Moment hierarchy for a compass–Heisenberg-type model on the bond-decorated hyperhoneycomb lattice, K = (1, 1), J = 1

Spins 1/2 with Pauli matrices σ = (X, Y, Z) sit on the infinite hyperhoneycomb lattice with an extra site on every bond. Its 3D cell has ten sites (A1 to A4, B1, B2, C1 to C4), and C3(0,0,1) is C3 shifted by (0,0,1) cells. Each cell's twelve bonds form two symmetry classes:
class 1, K₁ = 1: x-bonds A1–B1, A4–B2; y-bonds A2–B2, A3–B1 (making three-site paths)
class 2, K₂ = 1: x-bonds A2–C1, A2–C2, A3–C3(0,0,1), A3–C4; y-bonds A1–C1, A1–C2(0,1,0), A4–C3, A4–C4(1,0,−1) (making chains)
H = Σ K σᵞᵢσᵞⱼ + J Σ σᵢ·σⱼ counts each bond once, with J = 1. Here γ is the bond's own axis. Bound the ground-state energy per site, e.

Bounds and proved ranges are rounded outwards (lower ends down, upper ends up). Gaps and percentages come from the printed numbers.

Let k₁, k₂ be the means of ⟨σᵞσᵞ⟩ over each class and c₁, c₂ those of ⟨σ·σ⟩ over each class. Then e = 0.4 k₁ + 0.8 k₂ + 0.4 c₁ + 0.8 c₂. A symmetry that permutes the bonds' axes permutes X, Y and Z with them, by a rotation that includes time reversal if the permutation is odd. One bond is diagonal in Bell states, with levels −4, 0, 2, 2. Term by term, e ≥ −(6/5) × 4 = −4.8000.

Any state bounds e from above. These repeat a unit along the given cell vectors, perhaps with commuting or disjoint gates on top, so that interval arithmetic can evaluate them on the infinite lattice.
optimized unit | repeated by | e ≤
ten unentangled spins | (1,0,0) (0,1,0) (0,0,1) | −1.8110
ten spins with 12 commuting gates exp(−iθSᶻSᶻ), one a bond, in local axes | (1,0,0) (0,1,0) (0,0,1) | −2.4577
two 10-site clusters | (1,0,0) (0,2,0) (0,1,−1) | −2.4087
two 10-site clusters joined by two 4-site and two 3-site gates | (1,0,0) (0,2,0) (0,1,−1) | −2.5233

The matrix ⟨P†Q⟩ over any list of operators is positive semidefinite in every state. A ground state averaged over symmetries keeps its energy, so entries can be equated under translations and 16 point operations, and many vanish or coincide by spin symmetries and time reversal. Optimizing over the remaining entries, or moments, is a semidefinite program, whose dual certificate is verified in interval arithmetic. Lists are centred on A1, B1 and C1, with 1 included, and reach is the sum of an operator's sites' distances from the centre, in bonds. For example, with A1, B1, C1, C2(0,1,0) as sites 0 to 3, the matrix's real part includes
P \ Q | X₀ | X₁ | X₂ | iZ₀Y₂ | iZ₀Y₃
X₀ | 1 | k₁ | ⟨X₀X₂⟩ | k₂ | k₂
X₁ | k₁ | 1 | ⟨X₁X₂⟩ | 0 | 0
X₂ | ⟨X₀X₂⟩ | ⟨X₁X₂⟩ | 1 | −⟨Z₀Z₂⟩ | 0
iZ₀Y₂ | k₂ | 0 | −⟨Z₀Z₂⟩ | 1 | ⟨Y₂Y₃⟩
iZ₀Y₃ | k₂ | 0 | 0 | ⟨Y₂Y₃⟩ | 1

rung | operators added (how many at each centre) | moments | e ≥ | relative gap to −2.5233 | uncertified k₁, k₂, c₁, c₂ | seconds
1 | X, Y, Z to reach 1 (12+9+9); H's own bond strings to reach 1 (9+6+6) | 16 | −2.8288 | 12% | −0.58, −0.70, −1.72, −1.69 | <0.1
2 | X, Y, Z to reach 4 (57+57+57); H's own bond strings to reach 5 (36+30+30) | 322 | −2.8288 | 12% | −0.58, −0.70, −1.72, −1.69 | 0.1
3 | other Pauli strings on bonds to reach 3 (36+36+36) | 412 | −2.7033 | 7.1% | −0.59, −0.62, −1.65, −1.63 | 0.1
4 | products of spins two steps apart to reach 2 (54+45+45) | 784 | −2.6583 | 5.4% | −0.58, −0.63, −1.62, −1.59 | 0.4
5 | three-spin products to reach 3 (162+135+135) | 1381 | −2.6183 | 3.8% | −0.58, −0.62, −1.60, −1.56 | 2
6 | X, Y, Z to reach 6 (129+129+129); H's own bond strings to reach 7 (54+54+54); other Pauli strings on bonds to reach 7 (108+108+108); products of spins two steps apart to reach 4 (108+99+99) | 4486 | −2.5969 | 2.9% | −0.57, −0.61, −1.59, −1.55 | 24
Three-spin products live on connected triples.

Starting from rung 5's −2.6183, each group of operators is either dropped or extended by one shell, and the extensions' gains were used to choose rung 6:
operators | e ≥ if dropped | next reach (how many) | moments | e ≥ if extended
X, Y, Z | −2.6335 | 5 (93+81+81) | 1916 | −2.6159
H's own bond strings | −2.6193 | 7 (54+54+54) | 1708 | −2.6169
other Pauli strings on bonds | −2.6272 | 5 (72+60+60) | 1678 | −2.6117
products of spins two steps apart | −2.6254 | 4 (108+99+99) | 2068 | −2.6121
three-spin products | −2.6583 | 5 (162+189+189) | 2107 | −2.6161
Dropping three-spin products costs most, 0.04 or 42% of that rung's gap. Of the extensions that were run, that of other Pauli strings on bonds gains most, 0.0066 or 6.9% of that rung's gap. Adding other Pauli strings on bonds gained 0.1255 at first, but only 0.0089 of that is lost by dropping them now.

Rung 6 raises the −4.8000 found by hand to −2.5969, with a separate certificate that isn't printed. So −2.5969 ≤ e ≤ −2.5233, which is 0.7123 to 0.7859 below the unentangled state's −1.8110. Diagonalizing 10 sites with periods (1,0,0) (0,1,0) (0,0,1) gives an uncertified −2.6379, which the lower bound rules out for the infinite lattice. Minimizing and maximizing a mean under rung 5 and e ≤ −2.5233 bounds it too.
symmetry-averaged mean | rung 6, uncertified | best trial state | proved range
k₁ | −0.572 | −0.561 | −0.684 to −0.372
k₂ | −0.612 | −0.592 | −0.692 to −0.475
c₁ | −1.588 | −1.548 | not run
c₂ | −1.554 | −1.507 | −1.742 to −1.303

At other values of J, rung 5 and a state with commuting gates, its repeating unit and angles chosen afresh for each row, give these bounds, beside the rung's uncertified means:
J | e ≥ | e ≤ | relative gap | k₁ | k₂ | c₁ | c₂
0.25 | −1.2142 | −1.1487 | 5.7% | −0.59 | −0.65 | −1.62 | −1.48
0.5 | −1.6774 | −1.5811 | 6.1% | −0.59 | −0.64 | −1.61 | −1.53
0.75 | −2.1465 | −2.0184 | 6.3% | −0.58 | −0.63 | −1.60 | −1.55
1.25 | −3.0916 | −2.8980 | 6.7% | −0.58 | −0.61 | −1.60 | −1.57
1.5 | −3.5658 | −3.3389 | 6.8% | −0.58 | −0.61 | −1.59 | −1.58
2 | −4.5161 | −4.2216 | 7.0% | −0.58 | −0.60 | −1.59 | −1.58